Two-mode Rabi model with a Stark term and a Kerr term: fifth level of a sector

A doublet (σz = ±1, σ₊ = σ₋† = |↑⟩⟨↓|) couples to untruncated oscillators a and b. In units of a's quantum,
H = a†a + b†b + 0.1σz − 0.5σz a†a + 0.25a†²a² + 0.25(ab + a†b†)(σ₊ + σ₋).
Enclose the fifth-lowest eigenvalue E among the states that H connects to |0,0,↓⟩ (no quanta in a, none in b).

Bounds are rounded outwards (lower ones down, upper ones up). Gaps and percentage errors come from the printed numbers.

abσ₊ annihilates |0,0,↓⟩, and a†b†σ₊ and a†b†σ₋ alternately generate |0,0,↓⟩, |1,1,↑⟩, |2,2,↓⟩, |3,3,↑⟩, |4,4,↓⟩, …. In this chain d(n) = ⟨n|H|n⟩ and β(n) = ⟨n−1|H|n⟩², counting sites from 0.
|2j,2j,↓⟩: d(2j) = 2j + 2j − 0.1 + 0.5(2j) + 0.25(2j)(2j−1) = j² + 4.5j − 0.1, β(2j) = 0.0625(2j)².
|2j+1,2j+1,↑⟩: d(2j+1) = (2j+1) + (2j+1) + 0.1 − 0.5(2j+1) + 0.25(2j+1)(2j) = j² + 3.5j + 1.6, β(2j+1) = 0.0625(2j+1)².
Thus d = −0.1, 1.6, 5.4, 6.1, 12.9, 12.6, 22.4, 21.1, … and β = 0, 0.0625, 0.25, 0.5625, 1, 1.5625, 2.25, 3.0625, ….

For any weight q > 0, a link can lower the energy by at most qψ(n)² + (β/q)ψ(n−1)², by a completed square. So H ≥ diag R, with R(n) = d(n) − q(n) − β(n+1)/q(n+1) and q(0) = 0. For the tail, q(2j) = 2j and q(2j+1) = 0.125(2j+1) give
R(2j) = j² + 4.5j − 0.1 − 2j − 0.5(2j+1) = j² + 1.5j − 0.6,
R(2j+1) = j² + 3.5j + 1.6 − 0.125(2j+1) − 0.0625(2j+2) = j² + 3.125j + 1.35.
Beyond site 7, R(n) ≥ R(8) = 21.4 ≥ x = 11.44, so there the pivots of H − x, eliminated inwards by p(n) = d(n) − x − β(n+1)/p(n+1), are at least q(n). From q(8) = 8, rounding down:
p(7): 9.66 − 4/8 → 9.16
p(6): 10.96 − 3.0625/9.16 → 10.625
p(5): 1.16 − 2.25/10.625 → 0.948
p(4): 1.46 − 1.5625/0.948 → −0.189
p(3): −5.34 + 1/0.189 → −0.049
p(2): −6.04 + 0.5625/0.049 → 5.439
p(1): −9.84 − 0.25/5.439 → −9.886
p(0): −11.54 + 0.0625/9.886 → −11.534
With four negative pivots, Sylvester's law of inertia allows at most four levels below x, so E ≥ 11.44.

Cutting the chain after site 7 can only raise each level (Ritz). At x = 11.442, rounding up:
p(7): 9.658 → 9.658
p(6): 10.958 − 3.0625/9.658 → 10.641
p(5): 1.158 − 2.25/10.641 → 0.947
p(4): 1.458 − 1.5625/0.947 → −0.191
p(3): −5.342 + 1/0.191 → −0.106
p(2): −6.042 + 0.5625/0.106 → −0.735
p(1): −9.842 + 0.25/0.735 → −9.501
p(0): −11.542 + 0.0625/9.501 → −11.535
Five are negative, so E < 11.442.

Likewise, with more digits and enough sites to converge, for levels 1 to 6:
level | uncoupled | lower | upper
1 | −0.1 | −0.1370 | −0.1369
2 | 1.6 | 1.5699 | 1.5700
3 | 5.4 | 4.9332 | 4.9333
4 | 6.1 | 6.4828 | 6.4829
5 | 12.6 | 11.4411 | 11.4412
6 | 12.9 | 13.9725 | 13.9726
Levels 3 and 4 stay at least 1.54 apart.

Levels 4 to 6 have the mean spacing D ≈ 3.74. Each row is a separate certificate, whose pivots keep more digits than the worked ones.
last site kept | lower (pivots) | upper (chain cut there) | gap/D | time
4 | 10.62 | 13.05 | 0.65 | 5 ms
5 | 11.33 | 11.57 | 0.064 | 4 ms
6 | 11.385 | 11.446 | 0.016 | 4 ms
7 | 11.44100 | 11.44122 | 5.9e-5 | 5 ms
8 | 11.441127 | 11.441146 | 5.1e-6 | 4 ms
9 | 11.441145036 | 11.441145064 | 7.5e-9 | 3 ms

The uncertified eigenvector's largest weights are 62% on |5,5,↑⟩ and 36% on |4,4,↓⟩, with ⟨a†a⟩ ≈ 4.63, ⟨b†b⟩ ≈ 4.63 and ⟨σz⟩ ≈ 0.264. Second-order perturbation theory about site 5 gives 12.6 − 1.5625/0.3 − 2.25/9.8 ≈ 7.162, which is too low by 114% of D.